Lower bounds from smaller clusters, for charges (+3, +1, −3, −1) of masses (5, 5, 5, 1) in a plane

Four point charges move in a continuous plane, with H = Σ pᵢ²/2mᵢ + Σᵢ<ⱼ qᵢqⱼ/rᵢⱼ and ħ = 1. Particles 1 to 4 have charges +3, +1, −3, −1 and masses 5, 5, 5, 1. E is the bottom of the spectrum, at zero total momentum. Labels such as 13 name groups of particles. Bound E by splitting H.

Bounds are rounded outwards (lower ones down, upper ones up). Gaps, and percentages of them, come from the printed numbers.

If H is split into pieces, E is at least the sum of their ground energies. An attraction −g/r with kinetic energy νk²/2, where the momentum k is conjugate to the separation, has the ground energy −2g²/ν. An isolated pair has ν = 1/mᵢ + 1/mⱼ:
attracting pairs | g | ν | energy alone
13 | 9 | 0.4 | −405
14 | 3 | 1.2 | −15
23 | 3 | 0.4 | −45
24 | 1 | 1.2 | −5/3

Drop the repulsions (12, 34) and divide each particle's kinetic energy equally among its attractions. Rounded down, the pairs get ν₁₃ = ν₂₃ = 0.2; ν₁₄ = ν₂₄ = 0.6, so E ≥ −2[81/0.2 + 9/0.6 + 9/0.2 + 1/0.6] ≥ −933.4. Better, particle 1 gives all to 13; 2 gives all to 23; 3 gives all to 13; 4 gives 0.75 to 14 and 0.25 to 24. Then ν₁₃ = 0.4; ν₁₄ = 0.75; ν₂₃ = 0.2; ν₂₄ = 0.25, and E ≥ −2[81/0.4 + 9/0.75 + 9/0.2 + 1/0.25] = −527.0.

At zero total momentum p₁ can be eliminated, and any combination Σcₙpₙ with cⱼ − cᵢ = 1 (and c₁ = 0) is conjugate to the separation of i and j. A semidefinite program picks
k₁₃ = 0.558p₂ + p₃ + 0.493p₄, ν₁₃ = 0.397
k₁₄ = 0.048p₂ + 0.012p₃ + p₄, ν₁₄ = 0.844
k₂₃ = −0.923p₂ + 0.077p₃ − 0.252p₄, ν₂₃ = 0.318
k₂₄ = −0.092p₂ − 0.002p₃ + 0.908p₄, ν₂₄ = 0.288
To three decimals, Σνk² is 0.399p₂² + 0.399p₃² + 1.198p₄² + 0.399p₂·p₃ + 0.399p₂·p₄ + 0.398p₃·p₄, and twice the kinetic energy is 0.4p₂² + 0.4p₃² + 1.2p₄² + 0.4p₂·p₃ + 0.4p₂·p₄ + 0.4p₃·p₄. Unrounded, the latter minus the former is positive semidefinite. So E ≥ −2[81/0.397 + 9/0.844 + 9/0.318 + 1/0.288] ≥ −493.0.

A triple can also keep part of a repulsion. Each takes a positive part of the kinetic form, which fixes its three ν (rounded here, with their shares of the isolated values; the rest of each is spent in triples that lack that pair). Its energy is at least inf (hφ)/φ for its Hamiltonian h and any φ > 0 (Barta). Here log φ is a polynomial of 255 terms in compactified distances, and Bernstein expansions verify the infimum. With optimized shares:
134: potential −4.14/r₁₃ − 3/r₁₄ + 3/r₃₄, with ν₁₃ = 0.1840 (46%), ν₁₄ = 0.2492 (21%), ν₃₄ = 0.1534 (13%). Its pair 13 alone would have −186.3, and the triple is above −187.29.
234: potential −0.04/r₂₄, with ν₂₃ = 0.00159 (0.40%), ν₂₄ = 0.04787 (4.0%), ν₃₄ = 0.03202 (2.7%). With one attraction only, the hydrogenic formula in the unrounded ν puts it above −0.0669.
123: potential −4.86/r₁₃ − 3/r₂₃ + 3/r₁₂, with ν₁₃ = 0.2160 (54%), ν₂₃ = 0.2452 (61%), ν₁₂ = 0.1545 (39%). Its pair 13 alone would have −218.7, and the triple is above −219.96.
124: potential −0.96/r₂₄, with ν₁₄ = 0.775 (65%), ν₂₄ = 1.149 (96%), ν₁₂ = 0.037 (9.3%). With one attraction only, the hydrogenic formula in the unrounded ν puts it above −1.61.
So E ≥ −187.29 − 0.0669 − 219.96 − 1.61 ≥ −409.0.

From above, the separately calculated fragments 13 + 24 give E ≤ −406.6, which 200 correlated Gaussians don't improve. Relative to that energy:
pieces | E ≥ | gap | seconds
pairs, equal shares | −933.4 | 130% | –
pairs, tuned shares | −527.0 | 30% | –
pairs, mixed momenta | −493.0 | 21% | 0.03
triples | −409.0 | 0.59% | 56
Thus −409.0 ≤ E ≤ −406.6, from the row for triples. Triples close 97% of the gap that pairs leave.

The rest is uncertified. The triples' own trial energies add up to −406.7, so up to about 96% of their gap comes from bounding them, and the rest from the splitting. With the repulsions dropped, the best triples would give about −488. The last column is the loss, relative to |E|, of the best splitting without that triple and its copies.
triple | loss without it
134 | 4.2%
234 | under 0.5%
123 | 14%
124 | under 0.5%